Classical Heisenberg spins on the square lattice, with J₁, J₂, J₃ and J₅

The infinite square lattice consists of the integer points (x, y), with metric R² = x² + y². Each site has a classical unit vector S in three dimensions, and H = Σ J Sᵢ·Sⱼ, counting each pair once, with couplings labelled by symmetry class.

class | R² | example | pairs per site
1 | 1 | (0,0) to (1,0) | 2
2 | 2 | (0,0) to (1,1) | 2
3 | 4 | (0,0) to (2,0) | 2
5 | 8 | (0,0) to (2,2) | 2

Bound the ground-state energy per site, E₀, for (J₁, J₂, J₃, J₅) = (4, 3, 1, −1), (−6, 2, −1, 1), (3, 2, 2, 3) and (10, 4, −1, 1).

Decimal bounds are rounded outwards (lower ones down, upper ones up). Gaps come from the printed bounds.

The Luttinger–Tisza method relaxes |S| = 1 on every site to ⟨|S|²⟩ = 1 on average. The energy is then a quadratic form in Fourier modes, so E₀ ≥ min λ(k), where λ is Λ = ½ Σ J e^(ik·r), summed over the separations r. Here k·r = ux + vy.
Λ = J₁(cos u + cos v) + 2J₂ cos u cos v + J₃(cos 2u + cos 2v) + 2J₅ cos 2u cos 2v

Symmetric points of the zone give:
k₁ = (0°, 0°): 2J₁ + 2J₂ + 2J₃ + 2J₅
k₂ = (180°, 0°): 2J₃ + 2J₅ − 2J₂
k₃ = (180°, 180°): 2J₂ + 2J₃ + 2J₅ − 2J₁

For (4, 3, 1, −1), in terms of each class's mean C = ⟨Sᵢ·Sⱼ⟩, the energy per site is E = 8C₁ + 6C₂ + 2C₃ − 2C₅ ≥ −18. A squared sum of the spins a, b, c, … of a cluster is never negative, and averaging it over the cluster's symmetry images constrains these means. Brackets give the classes of its pairs. Elaborate squares can do better than simple ones, but are listed only where they match the best bound from λ.
On the 7-site cluster a (0,0), b (1,0), c (2,0), d (−1,1), e (0,1), f (1,1), g (2,2) [ab, ae, bc, bf, de, ef in class 1; ad, af, be, cf, fg in 2; ac, cg, df in 3; bd, bg, ce, eg in a further class 4, with R² = 5; ag in 5; cd, dg in a further class 7, with R² = 10], ⟨|2a + b + c + d + e + f − g|²⟩ = 10 + 16C₁ + 10C₂ + 4C₃ − 4C₅, so L₁ = 5 + 8C₁ + 5C₂ + 2C₃ − 2C₅ ≥ 0. So E + 6 = L₁ + (1 + C₂) ≥ 0.
In floating point, λ = 14, −6, −2 at the symmetric points. The least found is −6, at k₂.
Collinear spins at azimuth k·r on the site at r, with k = (180°, 0°), all at polar angle 90° (as whenever none is given), have C = (0, −1, 1, 1) and E = −6. So E₀ = −6. Relative to the size of the upper bound, the gaps were 200% (bonds) and 0 (squares). The lower bound used only ⟨|S|²⟩ = 1, so it holds for every mode. The uniform mode has eigenvalue 14, so at magnetization M, E ≥ −6 + 20M², and a field h ≥ 40, which adds −hM, saturates the spins.

For (−6, 2, −1, 1), E = −12C₁ + 4C₂ − 2C₃ + 2C₅ ≥ −20.
On the straight row a (0,0), b (1,1), c (2,2) [ab, bc in 2; ac in 5], L₂ = ⟨|a − b + c|²⟩ = 3 − 4C₂ + 2C₅ ≥ 0.
On the square a (0,0), b (1,0), c (0,1), d (1,1) [ab, ac, bd, cd in 1; ad, bc in 2], ⟨|a − b − c + d|²⟩ = 4 − 8C₁ + 4C₂, so L₃ = 1 − 2C₁ + C₂ ≥ 0.
On the square a (0,0), b (2,0), c (0,2), d (2,2) [ab, ac, bd, cd in 3; ad, bc in 5], ⟨|a − b − c + d|²⟩ = 4 − 8C₃ + 4C₅, so L₄ = 1 − 2C₃ + C₅ ≥ 0. So E + 17/2 = (1/2)L₂ + 6L₃ + L₄ ≥ 0.
Here λ = −8, −4, 16 at the symmetric points. A numerical search suggests the line k = (q, 0). Along it, with t = cos q, λ = 2t² − 2t − 8, which is least at t = 1/2, where it is −17/2. The least found is −17/2, at k = (60°, 0°).
Coplanar spins with k = (60°, 0°) have C = (3/4, 1/2, 1/4, −1/2) and E = −17/2. So E₀ = −17/2. The gaps were 135% (bonds) and 0 (squares).

For (3, 2, 2, 3), E = 6C₁ + 4C₂ + 4C₃ + 6C₅ ≥ −20.
On the sites of L₃, ⟨|a + b + c + d|²⟩ = 4 + 8C₁ + 4C₂, so L₅ = 1 + 2C₁ + C₂ ≥ 0.
On the centred square a (0,−1), b (−1,0), c (0,0), d (1,0), e (0,1) [ac, bc, cd, ce in 1; ab, ad, be, de in 2; ae, bd in 3], L₆ = ⟨|a + b + c + d + e|²⟩ = 5 + 8C₁ + 8C₂ + 4C₃ ≥ 0.
On the sites of L₄, ⟨|a + b + c + d|²⟩ = 4 + 8C₃ + 4C₅, so L₇ = 1 + 2C₃ + C₅ ≥ 0. So E + 37/4 = 2L₅ + (1/4)L₆ + (3/2)L₇ + (9/2)(1 + C₅) ≥ 0.
Here λ = 20, 6, 8 at the symmetric points. A numerical search suggests the line k = (180°, q). Along it, with t = cos q, λ = 16t² − t − 9, which is least at t = 1/32, where it is −577/64. The least found is −9.0156, at k = (180°, 88.2°). A grid of N steps along each reciprocal period misses at most B(2π/N)²/8, where B sums bounds on Λ's second derivatives in those phases. With B = 78, the grids N = 8, 64, 8192 (refined only where needed, in interval arithmetic) have the least λ = −9, −9, −9.0156, and so prove E₀ ≥ −15.1, −9.094, −9.0157.
Coplanar spins with k = (180°, 88.2°) have C = (−0.48429, −0.03141, 0.00099, −0.99803) and E ≤ −9.0156. So −9.0157 ≤ E₀ ≤ −9.0156. The gaps were 122% (bonds), 2.6% (squares) and 0.0011% (Luttinger–Tisza, all from the grid and rounding).

For (10, 4, −1, 1), E = 20C₁ + 8C₂ − 2C₃ + 2C₅ ≥ −32. Better, E + 25/2 = (1/2)L₂ + L₄ + 10L₅ ≥ 0.
Here λ = 28, −8, −12 at the symmetric points. A numerical search suggests the line k = (180°, q). Along it, with t = cos q, λ = 2t² + 2t − 12, which is least at t = −1/2, where it is −25/2. The least found is −25/2, at k = (180°, 120°).
Coplanar spins with k = (180°, 120°) have C = (−3/4, 1/2, 1/4, −1/2) and E = −25/2. So E₀ = −25/2. The gaps were 156% (bonds) and 0 (squares).